Ising network of six spins with a mode that reaches two spins

With Pauli matrices X, Y, Z, and no cut-off on the quanta, whose energy is the unit,
H = h + a†a + gV(a + a†), g = 0.5,
h = 0.5(X₁ + X₂ + X₃ + X₄ + X₅ + X₆) + 0.25(Z₁Z₂ + Z₁Z₃ + Z₂Z₃ + Z₂Z₆ + Z₃Z₄ + Z₃Z₅ + Z₄Z₅ + Z₅Z₆),
V = X₁ + X₄.
Enclose the lowest energy E.

Bounds are rounded outwards (lower ones down, upper ones up). Gaps come from the printed numbers.

h has the lowest level −3.216. With |A|² = A†A, dropping |a + gV|² leaves h − 0.25V² ≥ −4.1913, where
V² = 2 + 2X₁X₄.
The bound ignores the commutators
C = [h, V] = 0.5i(Y₁Z₂ + Y₁Z₃ + Z₃Y₄ + Y₄Z₅),
D = [V, C] = −Z₁Z₂ − Z₁Z₃ − Z₃Z₄ − Z₄Z₅,
C†C = 1 + 0.5(Y₁Y₄ + Z₂Z₃ + Z₃Z₅) + 0.5(Y₁Z₂Z₃Y₄ + Y₁Z₂Y₄Z₅ + Y₁Z₃Y₄Z₅).

Eigenstates have ⟨[H, Va]⟩ = ⟨(C − V)a − gV²⟩ = 0. Adding cg times this and its adjoint turns the square into |a + g(1 − c)V − gcC|², and leaves h − g²[(1 + c²)V² − c(1 − c)D + c²C†C]. Its lowest level, a lower bound on E for any c, is at least −4.1896 at c = 0.02, −4.1891 at 0.03, −4.1890 at 0.05, −4.1933 at 0.1 and −4.2042 at 0.15 (near the best of eleven values tried, 20 ms in all). For c = 0.05 the operator is
h − 0.250625V² + 0.011875D − 0.000625C†C = −0.501875 + 0.5(X₁ + X₂ + X₃ + X₄ + X₅ + X₆) + 0.238125(Z₁Z₂ + Z₁Z₃ + Z₃Z₄ + Z₄Z₅) − 0.50125X₁X₄ − 0.0003125Y₁Y₄ + 0.2496875(Z₂Z₃ + Z₃Z₅) + 0.25(Z₂Z₆ + Z₅Z₆) − 0.0003125(Y₁Z₂Z₃Y₄ + Y₁Z₂Y₄Z₅ + Y₁Z₃Y₄Z₅).

The adiabatic bound works with the coordinate q = (a + a†)/2 instead. The zero-point energy of an oscillator of frequency κ gives a†a ≥ (1 − κ²)q² − (1 − κ)/2, and what is left can be minimized at each q. The lowest level of h + qV is concave in q, so it lies above its chords, and its slope is at most 2 in size. At q = −1.2, −1, …, 1.2 it is at least −3.604, −3.216, −2.834, −2.465, −2.465, −2.834, −3.216, −3.604, −3.995, −4.388, −4.783, −5.178, −5.575. With κ = 0.25 the worst piece is −3.193 − 1.985q + 0.9375q² − 0.375, at q ≈ 1.059, so E ≥ −4.619. A finer and wider grid gives −4.6184 at κ = 0.25, and a coherent state at q = 1 gives E ≤ −4.177.

Ritz gives −3.811 with 1 quantum, −4.046 with 2, −4.169 with 4 and −4.1801345 with 8. From below, E ≥ x if every 64×64 pivot Fₙ = h + n − x − (n + 1)g²VFₙ₊₁⁻¹V is positive, where a completed square shows Fₙ ≥ n/2 for large n. With that and Ritz at 18 quanta, E is in [−4.1801418, −4.1801417] (70 ms). Relative to the shift from h's level (≈ 0.964) the gaps are 1.2% (square), 0.92% (commutator) and 45% (adiabatic).

uncertified means | h | V² | D | C†C
lowest level at c = 0 | −3.21 | 3.93 | 0.46 | 0.75
at c = 0.05 | −3.21 | 3.94 | 0.43 | 0.75
Ritz state, with ⟨a†a⟩ ≈ 0.98 | −3.20 | 3.95 | 0.36 | 0.75

As g varies, with the lower bounds on the left:
g | square | commutator (c) | adiabatic (κ) | E | coherent state
0.125 | −3.277 | −3.276 (0.05) | −3.475 (0.75) | [−3.275, −3.274] | −3.274
0.25 | −3.458 | −3.457 (0.05) | −3.780 (0.55) | [−3.453, −3.452] | −3.451
0.375 | −3.763 | −3.761 (0.05) | −4.153 (0.35) | [−3.754, −3.753] | −3.751
0.5 | −4.192 | −4.189 (0.05) | −4.619 (0.25) | [−4.181, −4.180] | −4.177
0.75 | −5.426 | −5.423 (0.03) | −5.885 (0.1) | [−5.414, −5.413] | −5.412
1 | −7.165 | −7.162 (0.02) | −7.639 (0.05) | [−7.154, −7.153] | −7.153